An off-centre donor in a parabolic wire

The confinement has ω_x = 1 and ω_y = 1. In effective atomic units and without spin, H = ½p² + ½(x − 3)² + ½y² − 1/r. Enclose E, the lowest level with odd parity under y → −y and even parity under z → −z, in the 3D continuum.

Bounds, including intermediate ones, are rounded outwards (lower ones down, upper ones up). Gaps and percentages come from the printed numbers.

Expanded, H = H₀ − 1/r with H₀ = ½p² + ½ρ² − 3x + 4.5, where ρ² = x² + y². Its normal modes have Ω = 1 along x; Ω = 1 along y, with one quantum of 1 for the odd parity, and motion along z is free. So its spectrum in the sector starts at E₀ = 2.

Dropping the harmonic terms leaves the Coulomb level n = 2, so E ≥ −1/8. Giving 0.16p² to the attraction puts its level n = 2 at −0.125/0.32. Then H₀ − 0.16p² starts at 2·√0.68 ≥ 1.6492. Together, E ≥ 1.2585. From above, the trial function r e^(−λr) with nℓ, abs(m) = 2p, 1 has ⟨H⟩ = 0.5λ² − 0.5λ + 4.5 + 3/λ², and λ = 1.7 gives E ≤ 6.1331.

To prove E ≥ ε, show that H − ε has no negative eigenvalue. For a share t of the kinetic energy, write H − ε = [t(p² + λ²)/2 − 1/r] + W. The bracket is diagonal in the Sturmians, which are Coulomb functions with the common exponent λ and ⟨1/r⟩ = 1. Its entries are tλn − 1, with n = radial nodes + ℓ + 1, so only the first few are negative. If W ≥ 0, then W ≥ WP(PWP)⁻¹PW for any projector P (Aronszajn), and with P on a few Sturmians that leaves a finite matrix. For one function φ, with w = ⟨s, Wφ⟩ on each Sturmian s, the determinant changes sign, so that one negative eigenvalue is lifted, if ⟨φ, Wφ⟩ + Σw²/(tλn − 1) < 0. Sturmians left out of a table have w = 0.

Take t = 0.19, λ = 2 and ε = 1.41. Then H₀ − 0.095p² starts at 2·√0.81 ≥ 1.8000. That is at least ε + tλ²/2 = 1.79, so W ≥ 0. For the single Sturmian φ with nℓ, abs(m) = 2p, 1,
  Wφ = [3.24/r + 1.09 + ½ρ² − 3x]φ.
The table has each operator's element between s and φ at λ = 1. By scaling, w is their sum with the weights 1.09/2 = 0.545, 0.5/2³ = 0.0625 and −3/2² = −0.75, plus 3.24 for s = φ.
s (nℓ, abs(m)) | overlap | ρ² | x | w | tλn − 1 | w²/(tλn − 1)
2p, 1 | 2 | 12 | 0 | 5.080 | −0.24 | −107.5
3p, 1 | −1 | −18 | 0 | −1.670 | 0.14 | 19.92
3d, 2 | 0 | 0 | −3 | 2.250 | 0.14 | 36.16
4p, 1 | 0 | 18√10/5 | 0 | 0.7115 | 0.52 | 0.9735
4d, 2 | 0 | 0 | √6/2 | −0.9186 | 0.52 | 1.623
4f, 1 | 0 | −8√15/5 | 0 | −0.3873 | 0.52 | 0.2885
5p, 1 | 0 | −6√5/5 | 0 | −0.1677 | 0.9 | 0.031
5f, 1 | 0 | 2√30/5 | 0 | 0.1369 | 0.9 | 0.021
The last column and ⟨φ, Wφ⟩ = 5.080 add up to −43 < 0. That lifts the bracket's only negative entry, so E ≥ 1.41.

Now P takes all Sturmians with n ≤ N. The upper bound is Rayleigh–Ritz's in the same shells, with its own λ, and both are checked in interval arithmetic.
N | functions | λ | t | lower | upper | gap/binding | seconds, given λ
2 | 1 | 2 | 0.19 | 1.41 | 6.2 | 19 | 0.01
3 | 3 | 2 | 0.14 | 1.57 | 4.2 | 10 | 0.02
4 | 7 | 2 | 0.12 | 1.63 | 3.2 | 6.2 | 0.02
6 | 22 | 2 | 0.101 | 1.694 | 2.18 | 1.9 | 0.02
8 | 50 | 2 | 0.094 | 1.708 | 1.88 | 0.68 | 0.02
11 | 125 | 2.5 | 0.065 | 1.723 | 1.770 | 0.19 | 0.06
15 | 308 | 3 | 0.047 | 1.7409 | 1.7504 | 0.038 | 0.3
18 | 525 | 3 | 0.046 | 1.7448 | 1.7480 | 0.013 | 1
The binding energy obeys 0.2520 ≤ E₀ − E ≤ 0.2552, and relative gaps use its lower end. The earlier lower bounds fall short of the best upper one by 743% (free atom), 194% (shared kinetic energy) and 134% (one-function projection).

Keeping only the lowest angular momenta, at N = 15 and the same λ, with t searched afresh:
max ℓ | its weight in ψ at N = 18 (uncertified) | lower | upper
1 | 0.0745 | 1.33 | 6.0
2 | 0.1959 | 1.52 | 4.1
3 | 0.2346 | 1.61 | 3.0
4 | 0.1959 | 1.663 | 2.39
5 | 0.1332 | 1.691 | 2.08

The best Ritz function's moments (uncertified), with the first trial's in brackets, are ⟨1/r⟩ ≈ 0.287 (0.850), ⟨x²⟩ ≈ 9.08 (0.519), ⟨y²⟩ ≈ 1.48 (1.56), ⟨z²⟩ ≈ 4.11 (0.519) and ⟨x⟩ ≈ 2.93 (0).

Other levels, bounded the same way:
sector | level | lower | upper | level − E ≥ | ≤
even in y, even in z | 1 | 0.7289 | 0.7337 | −1.0191 | −1.0111

Varying a factor on the confining frequencies:
factor | E₀ | binding at least | at most
0.3 | 0.6 | 0.24775 | 0.24778
0.7 | 1.4 | 0.2507 | 0.2532
1 | 2 | 0.2520 | 0.2552